Cutting benzimidazole into fragments: lower bounds in the Hubbard model

The molecule is C₇H₆N₂, with the SMILES c1ccc2[nH]cnc2c1. Its nine heavy atoms, numbered in that order, have one π orbital each, and the 10 bonds are 1–2–…–9, 1–9 and 4–8. The Hamiltonian is H = −t Σ hᵢⱼ + Σ εᵢnᵢ + U Σ nᵢ↑nᵢ↓, where hᵢⱼ = Σσ (c†ᵢσ cⱼσ + h.c.) hops along a bond. Here t = 1 and U = 6, so energies are in units of t. The site energy εᵢ is −4.5 on nitrogen 5, −0.5 on nitrogen 7, and 0 elsewhere.

We bound E₀, the lowest energy of this finite lattice model with 10 π electrons, using interacting pieces of at most six atoms.

Bounds are rounded outwards (lower ones down, upper ones up, after a tiny safety margin that can shift even round values). Gaps and percentages come from the printed numbers.

From above, the best determinant found, which breaks spin symmetry with |n↑ − n↓| up to 0.89, gives −6.536 and a Lanczos vector of spin 0 over 15,876 determinants gives E₀ ≤ −7.486, with a hopping energy of −7.57. For a lower bound, put xᵢ = nᵢ − 1 and qᵢ = xᵢ²/2. Since Σxᵢ = 1, the on-site terms equal 6Σqᵢ − 4.5x₅ − 0.5x₇ − 2, and any multiple μ(Σxᵢ − 1) can be subtracted. If H is cut into pieces, E₀ is at least the sum of their lowest eigenvalues, each taken over all electron numbers N and spins S (Anderson's bound).

Start with the bonds. Each term is shared equally among those of the 10 pieces that contain it. Here μ = 1.8, which leaves a constant of −0.2. Like pieces share a row.

piece | how many | N, S | energy ≥
−h₁₂ + 3(q₁ + q₂) − 0.9(x₁ + x₂) | 3 | 2, 0 | −1.00001
−h₃₄ + 3q₃ + 2q₄ − 0.9x₃ − 0.6x₄ | 2 | 2, 0 | −1.11438
−h₄₅ + 2q₄ + 3q₅ − 0.6x₄ − 3.15x₅ | 1 | 3, 1/2 | −2.05701
−h₄₈ + 2(q₄ + q₈) − 0.6(x₄ + x₈) | 1 | 2, 0 | −1.23607
−h₅₆ + 3(q₅ + q₆) − 3.15x₅ − 0.9x₆ | 1 | 3, 1/2 | −2.03020
−h₆₇ + 3(q₆ + q₇) − 0.9x₆ − 1.15x₇ | 1 | 2, 0 | −1.00314
−h₇₈ + 3q₇ + 2q₈ − 1.15x₇ − 0.6x₈ | 1 | 2, 0 | −1.12836

So E₀ ≥ −0.2 − 3×1.00001 − 2×1.11438 − 2.05701 − 1.23607 − 2.03020 − 1.00314 − 1.12836 = −12.88357. The pieces' ground states disagree: ⟨q₄⟩ is 0.071 in {4, 5} but 0.138 in {4, 8} (the trial state has 0.085). Moving a little of a term to the piece where it contributes the higher energy raises the sum.

The next table tunes the shares, then adds a free-electron piece that spans the whole graph (its minimum is −Σ|one-electron levels|), and then lets overlapping pieces trade terms Sᵢ·Sⱼ, xᵢxⱼ and longer hops that cancel in the sum. Each entry has its own tuned μ.

pieces | how many | atoms in each | equal | tuned | free piece | trades | gap/hopping energy | seconds
bonds | 10 | 2 | −12.884 | −12.515 | −11.396 | −11.396 | 52% | 2.0
stars (an atom and its neighbours) | 9 | 3–4 | −9.420 | −8.456 | −8.456 | −8.340 | 11% | 4.3
connected triples | 13 | 3 | −9.892 | −8.878 | −8.878 | −8.804 | 17% | 5.7
pentagons and hexagons | 2 | 5–6 | −8.138 | −8.063 | −8.063 | −8.057 | 7.5% | 4.0
connected sets of four | 19 | 4 | −9.533 | −8.126 | −8.126 | −7.994 | 6.7% | 19
bonds with all their neighbours | 10 | 4–6 | −9.069 | −7.979 | −7.979 | −7.852 | 4.8% | 21

For the bonds with all their neighbours, the three steps remove 69%, 0% and 8% of the equal shares' gap. The connected sets of four end above the pentagons and hexagons, although the latter have up to six atoms.

Here is a whole certificate on the bonds with all their neighbours, with the shares from the column “tuned” rounded. Here μ = 0.33, which leaves a constant of −1.67. A piece's slack is its mean in the trial state less its bound.

piece | copies | N, S | energy ≥ | slack
−0.18h₁₂ − 0.39h₂₃ − 0.19h₃₄ + 0.2q₁ + 2.03q₂ + 2.14q₃ + 0.08q₄ − 0.07x₁ − 0.13x₂ − 0.18x₃ − 0.08x₄ | 1 | 5, 1/2 | −0.390 | 0.051
−0.62h₁₂ − 0.35h₁₉ − 0.31h₂₃ + 3.57q₁ + 3.32q₂ + 0.25q₃ + 0.36q₉ − 0.17(x₁ + x₉) − 0.24x₂ − 0.18x₃ | 1 | 5, 1/2 | −0.647 | 0.068
−0.2h₁₂ − 0.33h₁₉ − 0.12h₈₉ + 1.95q₁ + 0.29q₂ − 0.07q₈ + 1.63q₉ − 0.01(x₂ + x₉) | 1 | 4, 0 | −0.328 | 0.037
−0.32(h₁₉ + h₇₈) − 0.34h₄₈ − 0.66h₈₉ + 0.28(q₁ + q₄) + 0.38q₇ + 3.65q₈ + 3.71q₉ − 0.09(x₁ + x₄) − 0.13x₇ − 0.3x₈ − 0.16x₉ | 1 | 6, 0 | −0.758 | 0.114
−0.3h₂₃ − 0.49h₃₄ − 0.25h₄₅ − 0.16h₄₈ + 0.36q₂ + 3.1q₃ + 2.04q₄ + 0.84q₅ + 0.17q₈ + 0.05x₂ − 0.07x₃ − 0.03x₄ − 0.51x₅ + 0.08x₈ | 1 | 6, 0 | −0.637 | 0.074
−0.18h₃₄ − 0.55h₄₅ − 0.15h₄₈ − 0.33h₅₆ + 0.26q₃ + 2.03q₄ + 2.58q₅ + 0.24q₆ + 0.06q₈ + 0.03x₃ − 0.11x₄ − 2.52x₅ + 0.02x₈ | 1 | 6, 1 | −1.625 | 0.052
−0.14(h₃₄ + h₇₈) − 0.18(h₄₅ + h₈₉) − 0.31h₄₈ + 0.25q₃ + 1.53q₄ + 0.49q₅ + 0.07q₇ + 1.87q₈ + 0.24q₉ + 0.07x₃ − 0.01x₄ − 0.29x₅ − 0.07x₈ + 0.02x₉ | 1 | 7, 1/2 | −0.449 | 0.058
−0.02h₄₅ − 0.03h₅₆ − 0.01h₆₇ + 0.17q₅ + 0.13q₆ + 0.01q₇ − 0.15x₅ − 0.01x₆ | 1 | 4, 0 | −0.090 | 0.007
−0.04(h₄₈ + h₈₉) − 0.03h₆₇ − 0.06h₇₈ + 0.04q₄ + 0.07q₆ + 0.31q₇ + 0.39q₈ + 0.06q₉ − 0.01(x₄ + x₉) − 0.04(x₆ + x₈) − 0.07x₇ | 1 | 6, 1 | −0.081 | 0.012
−0.64h₅₆ − 0.96h₆₇ − 0.48h₇₈ + 1.92q₅ + 5.56q₆ + 5.23q₇ − 0.07q₈ − 1.36x₅ − 0.28x₆ − 0.63x₇ − 0.02x₈ | 1 | 4, 0 | −1.328 | 0.043

So E₀ ≥ −1.67 − 0.390 − 0.647 − 0.328 − 0.758 − 0.637 − 1.625 − 0.449 − 0.090 − 0.081 − 1.328 = −8.003. The slacks add up to 0.516, which is this certificate's gap up to rounding, and 22% of that lies in the piece on {1, 4, 7, 8, 9}. The best entry in the table of all the cuts gives −7.852 ≤ E₀ ≤ −7.486.